The 4fφ level of ClLi¹⁹⁺ at R = 0.3 bohr

An electron in ℝ³ has H = −½Δ − 17/r_A − 3/r_B in atomic units, with A and B fixed 0.3 apart. In ξ = (r_A+r_B)/0.3 and η = (r_B−r_A)/0.3, 4fφ has axial angular momentum m = 3, no node in ξ and no node in η. We enclose the 4fφ eigenvalue E.

Bounds are rounded outwards (lower ones down, upper ones up). Gaps and percentages come from the printed numbers, unless stated otherwise.

At R = 0 the level is the 4f state of charge 20, at −25/2. At large R, 4fφ becomes A's n = 4 parabolic state with n₁ = 0, n₂ = 0, at −289/32. The united-atom series −25/2 + (425/168)R² estimates −12.272, without proof.

With E = −(200/9)p², 2r_Ar_B(H−E) splits into
X = −∂(ξ²−1)∂ + 9/(ξ²−1) + p²(ξ²−1) − 6ξ on ξ > 1 and Y = −∂(1−η²)∂ + 9/(1−η²) + p²(1−η²) − 4.2η on |η| < 1.
Let α be X's lowest eigenvalue, and β Y's lowest. Both grow with p, and they cancel at the p of 4fφ. So any p and λ with α ≥ λ ≥ −β prove E ≥ −(200/9)p², and the reverse inequalities prove the reverse.

For a lower bound take p = 0.745 and λ = −12.22, and put ν = 6/2p = 600/149 and x = 1.49(ξ−1). Expand in Laguerre functions, f = x^(3/2) e^(−x/2) Σ cₖLₖ⁽³⁾(x), whose squared norms go as the binomials C(k+3,3). X is the diagonal 2.98(k+2) − ν(ν−1) − 6, plus D†D with D = x d/dx + x/2 − 451/149, minus 6.705/(x+2.98). D†D is a sum of squares that link neighbouring k. The last term is −9/4 plus more squares, since f²x/(x+2.98) is the minimum of (f−d)² + xd²/2.98 over a second series d with coefficients dₖ. Dropping the squares that reach k ≥ 3 can only lower X + 12.22. It leaves a diagonal tail ≥ 6.68 and this form, exact in the proof and rounded here:
−2.259c₀² + 2.885c₁² + 37.01c₂² + (1.527c₀ + 4c₁)² + 4(0.5268c₁ + 5c₂)² + 2.25(c₀ − d₀)² + 9(c₁ − d₁)² + 22.5(c₂ − d₂)² + 3.020(d₀ − d₁)² + 15.10(d₁ − d₂)².
Gaussian elimination, here and below on the exact form, gives the pivots 5.27 (d₀), 1.36 (c₀), 24.2 (d₁), 1.18 (c₁), 24.7 (d₂), 64.7 (c₂). Each negative one counts an eigenvalue under λ, and with no negative pivot, α ≥ −12.22.

On series Σ (2l+1)uₗPₗ⁽³⁾(η) of associated Legendre functions, Y − 12.22 has the form Σ C(l+3,6)[(2l+1)(l²+l−16.42)uₗ² + 4.2(l+4)(uₗ−uₗ₊₁)² + 0.555025(l+4)(l+5)(uₗ−uₗ₊₂)²/(2l+3)]. Dropping the squares that reach l ≥ 7 leaves a tail ≥ 39.58 and this symmetric 4×4 band matrix:
l | diagonal | to l+1 | to l+2 | pivot
3 | 1.913 | −29.4 | −3.453 | 1.91
4 | 515.6 | −235.2 | −25.43 | 63.9
5 | 5480 | −1058 | – | 4172
6 | 29017 | – | – | 28677
With no negative pivot, β ≥ 12.22 and E ≥ −(200/9)(0.745)² ≥ −12.34.

For an upper bound keep every square, but set the coefficients with k ≥ 3 or l ≥ 7 to zero, which can only raise α and β. At p = 0.74, λ = −12.3 and ν = 150/37, X + 12.3 gives
−2.411c₀² + 2.195c₁² + 35.09c₂² + (1.554c₀ + 4c₁)² + 4(0.5541c₁ + 5c₂)² + 10(−0.4459c₂)² + 2.25(c₀ − d₀)² + 9(c₁ − d₁)² + 22.5(c₂ − d₂)² + 3.041(d₀ − d₁)² + 15.20(d₁ − d₂)² + 45.61d₂²,
which is about −0.078 at (d₀, c₀, d₁, c₁, d₂, c₂) = (2, 4, 0, −1, 0, 0), so α < −12.3. Y − 12.3 gives Σ C(l+3,6)[(2l+1)(l²+l−16.5)uₗ² + 4.2(l+4)(uₗ−uₗ₊₁)² + 0.5476(l+4)(l+5)(uₗ−uₗ₊₂)²/(2l+3)], which is about −7.2 at (u₃, u₄, u₅, u₆) = (12, 1, 0, 0). So β < 12.3 and E < −12.16.

Keeping N Laguerre and L Legendre terms, and tuning p, gives these bounds on E. The spreads are the distances between the two bounds on α, and on β, at the true p.
N | L | α spread | β spread | lower | upper | gap/(−E) | time
0 | 0 | – | – | −19.6 | none | – | 6 ms
2 | 2 | 0.08 | 0.7 | −12.90 | −12.26 | 5.2% | 10 ms
3 | 4 | 0.0006 | 0.0002 | −12.29747 | −12.29682 | 0.0053% | 10 ms
4 | 6 | 3×10⁻⁵ | 5×10⁻⁹ | −12.297055 | −12.297030 | 0.00020% | 9 ms
5 | 6 | 3×10⁻⁶ | 5×10⁻⁹ | −12.2970418 | −12.2970396 | 1.8×10⁻⁵% | 7 ms
6 | 6 | 4×10⁻⁷ | 5×10⁻⁹ | −12.29704074 | −12.29704045 | 2.4×10⁻⁶% | 8 ms
The first row, with no squares, solves 8p + 3/p − 9/p² = 0.45. With long cuts but one whole group of squares omitted, the bound is −16.4 without 4.2(1−η) (33% too low), −13.5 without the differences of the dₖ (9.8% too low), −13.12 without D†D (6.7% too low) and −12.71 without p²(1−η²) (3.4% too low). The estimate −12.272 was 0.20% too high.

Uncertified, the eigenfunctions of X and Y for 4fφ have ⟨ξ⟩ = 5.009, ⟨ξ²⟩ = 28.13, ⟨η⟩ = 0.117 and ⟨η²⟩ = 0.122. So ⟨1/r_A⟩ = (20/3)(5.009 + 0.117)/(28.13 − 0.122) = 1.22, ⟨1/r_B⟩ = (20/3)(5.009 − 0.117)/(28.13 − 0.122) = 1.16. Their unrounded values give ⟨−½Δ⟩ = 11.9 and, by the virial theorem, dE/dR = 1.2.

Changing B's charge at R = 0.3, cuts that reach a gap of 0.01% before rounding give:
Z_B | p | N | L | E
0 | 0.64 | 3 | 4 | [−9.0317, −9.0310]
0.75 | 0.66 | 3 | 4 | [−9.8052, −9.8045]
1.5 | 0.69 | 3 | 4 | [−10.608, −10.606]
2.25 | 0.72 | 3 | 4 | [−11.439, −11.437]
3 | 0.74 | 3 | 4 | [−12.298, −12.296]
3.75 | 0.77 | 3 | 4 | [−13.185, −13.184]
4.5 | 0.80 | 3 | 4 | [−14.100, −14.099]
The lowest m = 3 level is concave in Z_B, with slope −⟨1/r_B⟩, so the chords beside 3 prove 1.14 ≤ ⟨1/r_B⟩ ≤ 1.19.